Rydberg blockade on a 29-site patch of the square lattice, at detuning Δ = 4

29 atoms sit on a square grid of spacing 1 (dots are empty):
  .  .  1  .  2  .  .
  .  .  3  4  5  .  .
  6  7  8  9 10 11 12
  . 13 14 15 16 17  .
 18 19 20 21 22 23 24
  .  . 25 26 27  .  .
  .  . 28  . 29  .  .
A radius of 1.6 blockades 76 pairs. No such pair may be doubly excited. In units of half the Rabi frequency, H = −Σ σˣᵢ − Δk on the allowed configurations, where k counts excited atoms and Δ = 4. Bound the lowest energy E₀.

Bounds, including those on Hψ/ψ, ⟨k⟩ and the cliques' levels, are rounded outwards (lower ones down, upper ones up). Widths come from the printed bounds.

Keeping the blockade only inside the cliques {1,3}, {2}, {4,5,9,10}, {6}, {7,8,13,14}, {11,12}, {15,16,21,22}, {17,23,24}, {18}, {19,20,25}, {26,27,29}, {28} enlarges the space, which can only lower the energy. Each clique is then a superatom whose drive grows as √size, with lowest level −(4 + √(16 + 4×4))/2 > −4.829, −(4 + √(16 + 4×3))/2 > −4.646, −(4 + √(16 + 4×2))/2 > −4.45 and −(4 + √(16 + 4×1))/2 > −4.237, so E₀ ≥ −3×4.829 − 3×4.646 − 2×4.45 − 4×4.237 = −54.273.

Off-diagonal elements are ≤ 0, so E₀ ≥ min Hψ/ψ for any ψ > 0 (Barta). The N(k) configurations with k excitations leave at most F(k) atoms free to be excited. Take ψ = 1.87ᵏ. Then Hψ/ψ (last column) is lowest for an excited set that leaves the most free:
k | N | such a set | its free atoms | F | −k/1.87 − 4k − 1.87F ≥
0 | 1 | {} | {1…29} | 29 | −54.23
1 | 29 | {1} | {2,5…29} | 26 | −53.16
2 | 330 | {1,2} | {6…29} | 24 | −53.95
3 | 1938 | {1,2,6} | {8…12,14…29} | 21 | −52.88
4 | 6526 | {1,2,6,18} | {8…12,14,15,16,17,20…29} | 19 | −53.67
5 | 13,311 | {1,2,6,12,18} | {8,9,10,14,15,16,20…29} | 16 | −52.6
6 | 16,978 | {1,2,6,12,18,24} | {8,9,10,14,15,16,20,21,22,25…29} | 14 | −53.39
7 | 13,740 | {1,2,6,12,18,24,28} | {8,9,10,14,15,16,20,21,22,27,29} | 11 | −52.32
8 | 7041 | {1,2,6,12,18,24,28,29} | {8,9,10,14,15,16,20,21,22} | 9 | −53.11
9 | 2233 | {1,2,6,8,10,12,18,20,28} | {22,23,24,27,29} | 5 | −50.17
10 | 410 | {1,2,6,8,10,12,18,20,24,28} | {22,27,29} | 3 | −50.96
11 | 36 | {1,2,6,8,10,12,18,20,22,24,28} | {29} | 1 | −51.76
12 | 1 | {1,2,6,8,10,12,18,20,22,24,28,29} | {} | 0 | −54.42
So this ψ gives E₀ ≥ −54.42. From above, ψ = 10.4ᵏ weights the rows by N×108.16ᵏ, mostly k = 10 (2.6%), k = 11 (24.3%) and k = 12 (73.0%). The unrounded weights give ⟨k⟩ ≥ 11.701, so E₀ ≤ −(4 + 2/10.4)⟨k⟩ ≤ −49.05.

Now let ψ be any function of k. Barta gives E₀ ≥ −51.82 if every ratio r(k) = ψ(k+1)/ψ(k) has F(k)r(k) ≤ 51.82 − 4k − k/r(k−1). Rounding each down:
  r(0) = 51.82/29 → 1.786
  r(1) = (51.82 − 4 − 1/1.786)/26 → 1.817
  r(2) = (51.82 − 8 − 2/1.817)/24 → 1.779
  r(3) = (51.82 − 12 − 3/1.779)/21 → 1.815
  r(4) = (51.82 − 16 − 4/1.815)/19 → 1.769
  r(5) = (51.82 − 20 − 5/1.769)/16 → 1.812
  r(6) = (51.82 − 24 − 6/1.812)/14 → 1.75
  r(7) = (51.82 − 28 − 7/1.75)/11 → 1.801
  r(8) = (51.82 − 32 − 8/1.801)/9 → 1.708
  r(9) = (51.82 − 36 − 9/1.708)/5 → 2.11
  r(10) = (51.82 − 40 − 10/2.11)/3 → 2.36
  r(11) = (51.82 − 44 − 11/2.36)/1 → 3.158
and finally 51.82 − 48 − 12/3.158 ≈ 0.020 ≥ 0. This is a tridiagonal eigenproblem with squared off-diagonals (k+1)F(k) = 29, 52, 72, 84, 95, 96, 98, 88, 81, 50, 33, 12. Rayleigh's upper bound replaces F(k) by its mean (k+1)N(k+1)/N(k), giving 29, 2²×330/29 ≈ 45.5, 3²×1938/330 ≈ 52.9, 4²×6526/1938 ≈ 53.9, 5²×13311/6526 ≈ 51.0, 6²×16978/13311 ≈ 45.9, 7²×13740/16978 ≈ 39.7, 8²×7041/13740 ≈ 32.8, 9²×2233/7041 ≈ 25.7, 10²×410/2233 ≈ 18.4, 11²×36/410 ≈ 10.6, 12²×1/36 ≈ 4.00.

Or each excited atom brings its own factor:
atoms | neighbours | factor | true occupation ≈
1, 2, 6, 12, 18, 24, 28, 29 | 1: {3,4} | 3.63 | 0.95
3, 5, 7, 11, 19, 23, 25, 27 | 3: {1,4,7,8,9} | 0.6 | 0.0002
4, 13, 17, 26 | 4: {1,2,3,5,8,9,10} | 0.16 | <0.0001
8, 10, 20, 22 | 8: {3,4,7,9,13,14,15} | 3.59 | 0.95
9, 14, 16, 21 | 9: {3,4,5,8,10,14,15,16} | 0.57 | 0.0002
15 | 15: {8,9,10,14,16,20,21,22} | 0.23 | <0.0001
Of the 62,574 configurations, none is worse than the first of these three:
  {4,7,11,15,19,23,26} excited, none free: −28 − 2/0.16 − 4/0.6 − 1/0.23 ≥ −51.515
  none excited, all free: −8×3.63 − 8×0.6 − 4×0.16 − 4×3.59 − 4×0.57 − 0.23 ≥ −51.350
  {1,2,6,8,10,12,18,20,22,24,28,29} excited, none free: −48 − 8/3.63 − 4/3.59 ≥ −51.319
So E₀ ≥ −51.515, against −54.42 with one factor.

Barta's and Rayleigh's bounds, each optimized separately, with parameters counted after symmetry and widths relative to the 2.8406 that driving provably gains below −48:
  ψ(k), from the two tridiagonal eigenvalues (12 parameters): [−51.8135, −49.0899], 95.9%
  a factor per excited atom (6 parameters, 0.3 s): [−51.3192, −50.8404], 17%
  × a function of k (17 parameters, 0.4 s): [−50.9476, −50.8404], 3.8%
  × a factor per free atom (22 parameters, 2 s): [−50.8429, −50.8406], 0.081%
  × pair factors at distance 2 in the blockade graph (41 parameters, 3 s): [−50.8420, −50.8406], 0.049%
  eigenvector (all 62,574 configurations, 0.3 s): [−50.8407, −50.8406]

Eigenvectors also give E₀ ≥ −48.0104 at Δ = 3.75 and −53.6885 at 4.25. By concavity in Δ, the ground state's ⟨k⟩ lies between 4(50.8406 − 48.0104) = 11.3208 and 4(53.6885 − 50.8406) = 11.3916. So a measurement finds the one maximum independent set with probability ≥ ⟨k⟩ − 11 ≥ 0.3208 (numerically 0.52).